Temple and Schur bounds for Fe₅ as an edge-capped square

Sites 1, 2, 5 are Fe²⁺ (s = 2); sites 3, 4 are Fe³⁺ (s = 5/2). H = Σ J Sᵢ·Sⱼ over 6 bonds (model values, cm⁻¹):
J = 50 on 3–4
J = 4 on 1–2, 1–5, 2–5
J = −4 on 2–3
J = −3 on 1–4
Bound E(S), the lowest energy of total spin S, and find the ground state's spin.

Bounds are rounded outwards (lower ones down, upper ones up), and the squared elements w and the terms of Schur's sum are rounded up. Errors and differences come from the printed numbers.

With S(…) summing spins, H is H₀ = 4 S₁·S₅ + 4 S(1,5)·S₂ + 50 S₃·S₄ plus V = −3 S₁·S₄ − 4 S₂·S₃. If S(1,5), S(1,2,5) and S(3,4) have spins a, b and c, H₀ has Kambe's levels ε = 2 b(b+1) + 25 c(c+1) − 473.5. Piece by piece,
  −3 S₁·S₄ ≥ −3×2×(5/2) = −15
  −4 S₂·S₃ ≥ −4×2×(5/2) = −20
So V ≥ −15 − 20 = −35.

By Weyl, a sector's nth level is at least its nth ε − 35; ρ is this bound for n = 2. Its first Kambe state has ⟨H⟩ = η ≥ E, where each bond of V adds J × projection factors × the dot product of the groups it joins. V's squared elements w to other states follow from 6j symbols, and only nonzero ones are listed. Temple gives E ≥ η − Σw/(ρ − η) if η < ρ. The Schur complement gives E ≥ L if L < ρ and Σ w/(ε − 35 − L) ≤ η − L.

S = 0, 18 multiplets: (a, b, c) = (2, 0, 0) at ε = −473.5, (1, 1, 1) at −419.5, (2, 1, 1) at −419.5, (3, 1, 1) at −419.5, …
  η = −473.5 + 0 + 0 = −473.5, and ρ = −454.5.
  To (1, 1, 1) at −419.5: w = 3²×49/8 = 55.125
  To (2, 1, 1) at −419.5: w = (−3 − 2×4)²×35/8 < 529.4
  To (3, 1, 1) at −419.5: w = 3²×7 = 63
  Temple: E ≥ −473.5 − 647.525/19 ≥ −507.6.
  Schur: L = −491.2 works, as 55.125/36.7 + 529.4/36.7 + 63/36.7 ≤ 1.51 + 14.43 + 1.72 = 17.66 ≤ 17.7.

S = 1, 51 multiplets: (a, b, c) = (1, 1, 0) at ε = −469.5, (2, 1, 0) at −469.5, (3, 1, 0) at −469.5, (2, 0, 1) at −423.5, …
  η = −469.5 + 0 + 0 = −469.5. The lowest ε is degenerate, so Weyl's E ≥ −504.5 stands.

S = 2, 75 multiplets: (a, b, c) = (0, 2, 0) at ε = −461.5, (1, 2, 0) at −461.5, (2, 2, 0) at −461.5, (3, 2, 0) at −461.5, …
  η = −461.5 + 0 + 0 = −461.5. The lowest ε is degenerate, so Weyl's E ≥ −496.5 stands.

S = 3, 85 multiplets: (a, b, c) = (1, 3, 0) at ε = −449.5, (2, 3, 0) at −449.5, (3, 3, 0) at −449.5, (4, 3, 0) at −449.5, …
  η = −449.5 + 0 + 0 = −449.5. The lowest ε is degenerate, so Weyl's E ≥ −484.5 stands.

Diagonalization certifies −483.5755 ≤ E(0) ≤ −483.5754. Errors from that upper end, relative to η − E ≈ −473.5 + 483.5754 = 10.0754, with Schur and Ritz keeping the lowest Kambe states exactly:
  Weyl: ≥ −508.5 (247%)
  Temple: ≥ −507.6 (238%)
  1 state: ≥ −491.2 (76%), ≤ −473.5 (100%)
  4 states: ≥ −483.674 (0.98%), ≤ −483.25 (3.2%)
  9 states: ≥ −483.5758 (<0.01%), ≤ −483.5735 (0.019%)
Second-order perturbation theory, −473.5 − 55.125/54 − 529.4/54 − 63/54 ≈ −485.5, is too low by 19% of η − E.

For other spins Weyl gives E(4) ≥ −468.5 from (2, 4, 0), E(5) ≥ −448.5 from (3, 5, 0), E(6) ≥ −424.5 from (4, 6, 0), and no less for the rest. That leaves S = 0, 1, 2 and 3 open. With every sector diagonalized, E(0) ≤ −483.5754 and any other spin has E ≥ −481.36, so 0 is lowest, by at least 2.2154 cm⁻¹.